Temple's bound for an excited level of He₄H₂⁹⁺ as a piece of the face-centred cubic lattice

Nuclei 1–6, of charges 1, 2, 2, 1, 2, 2, are fixed at (0,2,0), (1,0,1), (1,1,0), (1,3,0), (2,2,0) and (3,2,1), in units of 1/√2. An electron in ℝ³, at distances r₁, …, r₆ from them, has H = −½Δ − 1/r₁ − 2/r₂ − 2/r₃ − 1/r₄ − 2/r₅ − 2/r₆ in atomic units. We enclose the lowest level E that transforms like x+y under Cs, about the centroid, from a trial function's mean ⟨H⟩ and variance σ².

Bounds are rounded outwards (lower ones down, upper ones up), and gaps come from the printed numbers. Each basis's ⟨H⟩ and Eckart's numerator are rounded up, and ρ and Eckart's denominator down.

The point group Cs makes the sites within {1,4}, {2,6} and {3,5} equivalent. The distances, which the sums use unrounded, are
site | to 1 | to 2 | to 3 | to 4 | to 5 | to 6 | others' charge/distance, summed
1 | 0 | 1.73 | 1 | 1 | 1.41 | 2.24 | 6.46
2 | 1.73 | 0 | 1 | 2.24 | 1.73 | 2 | 5.18
3 | 1 | 1 | 0 | 1.41 | 1 | 1.73 | 6.86

All trial functions below have E's symmetry. If ρ is at most the next level of that symmetry, then ⟨(H−E)(H−ρ)⟩ ≥ 0, so E ≥ ⟨H⟩ − σ²/(ρ − ⟨H⟩) once ⟨H⟩ < ρ. Birman–Schwinger with N Sturmian shells on each of the 6 sites and a bounded tail certifies these floors under the first three such levels:
N | lowest | second | third | time
2 | −11.2 | −10.6 | −7.95 | 40 ms
4 | −8.18 | −6.63 | −4.95 | 50 ms
6 | −7.89 | −5.96 | −4.62 | 0.1 s
8 | −7.84 | −5.84 | −4.57 | 0.6 s
10 | −7.811 | −5.793 | −4.559 | 2.8 s
So take ρ = −5.8.

As a first trial function u, add up
e^(−3rᵢ²) for i = 1, and its negative for i = 4;
6e^(−3rᵢ²) + 3e^(−20rᵢ²) for i = 2, and its negative for i = 6;
3e^(−0.6rᵢ²) + 10e^(−3rᵢ²) + 4e^(−20rᵢ²) for i = 3, and its negative for i = 5.
With T = −½Δ and V = T − H, normalized u has ⟨T⟩ = 3.69, ⟨V⟩ = 11.34, ‖Tu‖² = 32.22, 2⟨Tu,Vu⟩ = 119.84 and ⟨V²⟩ = 152.70. So ⟨H⟩ is in [−7.66, −7.65] and σ² = ‖Hu‖² − ⟨H⟩² ≈ 32.22 − 119.84 + 152.70 − 58.61, from unrounded integrals, is at most 6.48, which gives E ≥ −7.66 − 6.48/1.85 ≥ −11.2.

Now give each site Gaussians with exponents 0.06×2.5ʲ, j = 0–32 for s, 0–16 for p, 0–7 for d and 2–5 for f, and keep their combinations of that symmetry; the interval integrals take 41 s. Temple uses the Ritz vector, and Lehmann's bound is Temple's maximized over the basis, which grows in j or in angular momentum, whichever gives the smaller σ². The split is the percentage of σ² within 0.05 of a site, from 0.05 to 0.5, and beyond 0.5 (uncertified).
basis | size | ⟨H⟩ | σ² ≤ | split | Temple | Lehmann | its gap/(−E)
s, j≤4 | 15 | −7.556 | 8.08 | 39/52/9 | −12.16 | −11.32 | 48%
s, j≤7 | 24 | −7.721 | 4.62 | 79/16/5 | −10.13 | −9.66 | 25%
s, j≤11 | 36 | −7.726 | 1.30 | 62/20/18 | −8.41 | −8.32 | 7.6%
s, j≤16 | 51 | −7.726 | 0.588 | 16/45/39 | −8.04 | −7.98 | 3.3%
sp, j≤16 | 204 | −7.7870 | 0.106 | 76/16/8 | −7.841 | −7.838 | 0.65%
sp, j≤21 | 219 | −7.7870 | 0.0348 | 26/49/25 | −7.805 | −7.803 | 0.21%
spd, j≤21 | 339 | −7.78801 | 0.00971 | 83/11/6 | −7.7929 | −7.7927 | 0.060%
spd, j≤26 | 354 | −7.78801 | 0.00261 | 37/42/21 | −7.7894 | −7.7892 | 0.015%
spdf, j≤26 | 438 | −7.788046 | 0.00105 | 81/11/8 | −7.78858 | −7.78853 | 0.0062%
spdf, j≤32 | 456 | −7.788046 | 0.000284 | 30/40/30 | −7.78819 | −7.78815 | 0.0013%
In the last row Temple's bound is 0.000284/1.99 ≈ 0.00014 under ⟨H⟩, and beats the Sturmian floor −7.811.

Raising the top exponent from 1.4×10⁷ to 1.3×10⁹ divides σ² by 3.7 and lifts Temple's bound by 0.0035, while the unrounded ⟨H⟩ moves by less than 10⁻⁹. A missing cusp costs variance in proportion to (charge × ψ)² at the site. The best ψ has |ψ| = 0.17 at {1,4}, |ψ| = 0.83 at {2,6} and |ψ| = 1.2 at {3,5}, which, counting every site, predicts shares of <1%, 32% and 67%; within 0.05 of the sites, the row spd, j≤21 has <1%, 34% and 66% (rounded to total 100%).

Leaving out some of the 456 functions moves the two unrounded bounds as follows:
left out | ⟨H⟩ rises by | Lehmann falls by
j>11 | 2.0×10⁻⁵ | 0.36
exponents up to 0.15 | 1.3×10⁻⁷ | 4.5×10⁻⁷
p | 0.0016 | 0.028
d | 0.00058 | 0.0068
f | 3.0×10⁻⁵ | 0.00059
those on {1,4} | 0.0010 | 0.0073
those on {2,6} | 0.070 | 0.057
those on {3,5} | 0.15 | 0.14

The second level's floor from N = 2, −10.6, is under E itself and can't serve as ρ. With ρ = −6.63 from N = 4, Temple's last gap would be 0.00025 in place of 0.00014. Lehmann's method with two levels under ρ = −4.56 gives E ≥ −7.78811. Its floor for the second level of this symmetry, with the second Ritz value, puts that level in [−5.75294, −5.75280], which is [2.03510, 2.03531] above E. By Eckart's inequality, at most (⟨H⟩ − E)/(ρ − E) ≤ 6.4×10⁻⁵/1.98 ≤ 3.3×10⁻⁵ of the last Ritz vector's squared norm lies outside the true state. Altogether −7.78811 ≤ E ≤ −7.788046.